Temple's bound for H₉⁸⁺ as a heptagonal bipyramid

Nuclei 1–7 (charge 1) are at height z = 0, 1.725 from the z axis, at azimuths 0°, 360/7°, …, 2160/7°; nucleus 8 (charge 1) is at (0,0,1.5); nucleus 9 (charge 1) is at (0,0,−1.5). They are held fixed. An electron in ℝ³, at distances r₁, …, r₉ from them, has H = −½Δ − 1/r₁ − … − 1/r₉ in atomic units. We enclose its ground energy E from a trial function's mean ⟨H⟩ and variance σ².

Bounds are rounded outwards (lower ones down, upper ones up), and gaps come from the printed numbers. Each basis's ⟨H⟩ and Eckart's numerator are rounded up, and ρ and Eckart's denominator down.

The point group D₇h makes the sites within {1–7} and {8,9} equivalent. The distances, which the sums use unrounded, are
site | to 1–7 | to 8,9 | others' charge/distance, summed | ⟨H⟩ in its 1s orbital
1 | 1.50 (×2), 2.70 (×2), 3.36 (×2) | 2.29 (×2) | 3.55 | −3.83
8 | 2.29 (×7) | 3 | 3.40 | −3.79

The ground state has no node, so the group leaves it unchanged, and all trial functions below are invariant too. If ρ is at most the next level of that symmetry, then ⟨(H−E)(H−ρ)⟩ ≥ 0, so E ≥ ⟨H⟩ − σ²/(ρ − ⟨H⟩) once ⟨H⟩ < ρ. Birman–Schwinger with N Sturmian shells on each of the 9 sites and a bounded tail certifies these floors under the first three such levels:
N | lowest | second | third | time
2 | −6.89 | −6.73 | −5.39 | 10 ms
4 | −4.80 | −3.74 | −3.13 | 10 ms
6 | −4.71 | −3.41 | −2.92 | 10 ms
8 | −4.70 | −3.38 | −2.91 | 20 ms
12 | −4.69 | −3.36 | −2.90 | 90 ms
20 | −4.686 | −3.351 | −2.896 | 2.0 s
So take ρ = −3.36.

As a first trial function u, add up
8e^(−0.6rᵢ²) + 6e^(−4rᵢ²) for i = 1–7;
10e^(−0.6rᵢ²) + 3e^(−4rᵢ²) for i = 8,9.
With T = −½Δ and V = T − H, normalized u has ⟨T⟩ = 0.49, ⟨V⟩ = 4.99, ‖Tu‖² = 0.992, 2⟨Tu,Vu⟩ = 6.507 and ⟨V²⟩ = 26.442. So ⟨H⟩ is in [−4.50, −4.49] and σ² = ‖Hu‖² − ⟨H⟩² ≈ 0.992 − 6.507 + 26.442 − 20.239, from unrounded integrals, is at most 0.689, which gives E ≥ −4.50 − 0.689/1.13 ≥ −5.11.

Now give each site Gaussians with exponents 0.03×2.5ʲ, j = 0–31 for s, 1–10 for p, 1–6 for d and 2–4 for f, and keep their combinations of that symmetry; the interval integrals take 12 s. Temple uses the Ritz vector, and Lehmann's bound is Temple's maximized over the basis, which grows in j or in angular momentum, whichever gives the smaller σ². The split is the percentage of σ² within 0.1 of a site, from 0.1 to 1, and beyond 1 (uncertified).
basis | size | ⟨H⟩ | σ² ≤ | split | Temple | Lehmann | its gap/(−E)
s, j≤3 | 8 | −4.481 | 0.921 | 24/46/30 | −5.31 | −5.23 | 16%
sp, j≤3 | 14 | −4.627 | 0.534 | 34/51/15 | −5.05 | −5.01 | 8.2%
sp, j≤6 | 26 | −4.668 | 0.305 | 71/16/13 | −4.91 | −4.88 | 4.5%
sp, j≤10 | 42 | −4.6704 | 0.105 | 47/15/38 | −4.751 | −4.740 | 1.5%
spd, j≤10 | 60 | −4.6852 | 0.0479 | 97/2/1 | −4.722 | −4.717 | 0.68%
spd, j≤15 | 70 | −4.68527 | 0.00608 | 80/8/12 | −4.6899 | −4.6896 | 0.092%
spd, j≤20 | 80 | −4.68527 | 0.00180 | 31/26/43 | −4.6867 | −4.6864 | 0.024%
spdf, j≤20 | 89 | −4.685402 | 0.000544 | 92/6/2 | −4.68582 | −4.68580 | 0.0085%
spdf, j≤25 | 99 | −4.6854021 | 0.000100 | 55/32/13 | −4.685478 | −4.685471 | 0.0015%
spdf, j≤31 | 111 | −4.6854021 | 5.41×10⁻⁵ | 16/59/25 | −4.685443 | −4.685436 | 0.00072%
In the last row Temple's bound is 5.41×10⁻⁵/1.33 ≈ 4.1×10⁻⁵ under ⟨H⟩, and beats the Sturmian floor −4.686.

Raising the top exponent from 286 to 27940 divides σ² by 7.9 and lifts Temple's bound by 0.032, while the unrounded ⟨H⟩ moves by 6×10⁻⁶. A missing cusp costs variance in proportion to (charge × ψ)² at the site. The best ψ has |ψ| = 0.23 at {1–7} and |ψ| = 0.20 at {8,9}, which, counting every site, predicts shares of 82% and 18%; within 0.1 of the sites, the row spd, j≤10 has 82% and 18%.

Leaving out some of the 111 functions moves the two unrounded bounds as follows:
left out | ⟨H⟩ rises by | Lehmann falls by
j>10 | 6.2×10⁻⁶ | 0.030
exponents up to 0.075 | 1.4×10⁻⁶ | 7.8×10⁻⁶
p | 0.0016 | 0.011
d | 0.0026 | 0.0050
f | 0.00013 | 0.00053
those on {1–7} | 0.042 | 0.042
those on {8,9} | 0.0075 | 0.0048

The second level's floor from N = 2, −6.73, is under E itself and can't serve as ρ. With ρ = −3.74 from N = 4, Temple's last gap would be 5.7×10⁻⁵ in place of 4.1×10⁻⁵. Ignoring symmetry, ρ couldn't exceed the first excited level, about −4.090 (uncertified), which would widen the gap at least 2.2-fold. Lehmann's method with two levels under ρ = −2.9 gives E ≥ −4.685427. Its floor for the second level of this symmetry, with the second Ritz value, puts that level in [−3.34912, −3.34873], which is [1.33628, 1.33670] above E. By Eckart's inequality, at most (⟨H⟩ − E)/(ρ − E) ≤ 2.5×10⁻⁵/1.32 ≤ 1.9×10⁻⁵ of the last Ritz vector's squared norm lies outside the true state. Altogether −4.685427 ≤ E ≤ −4.6854021.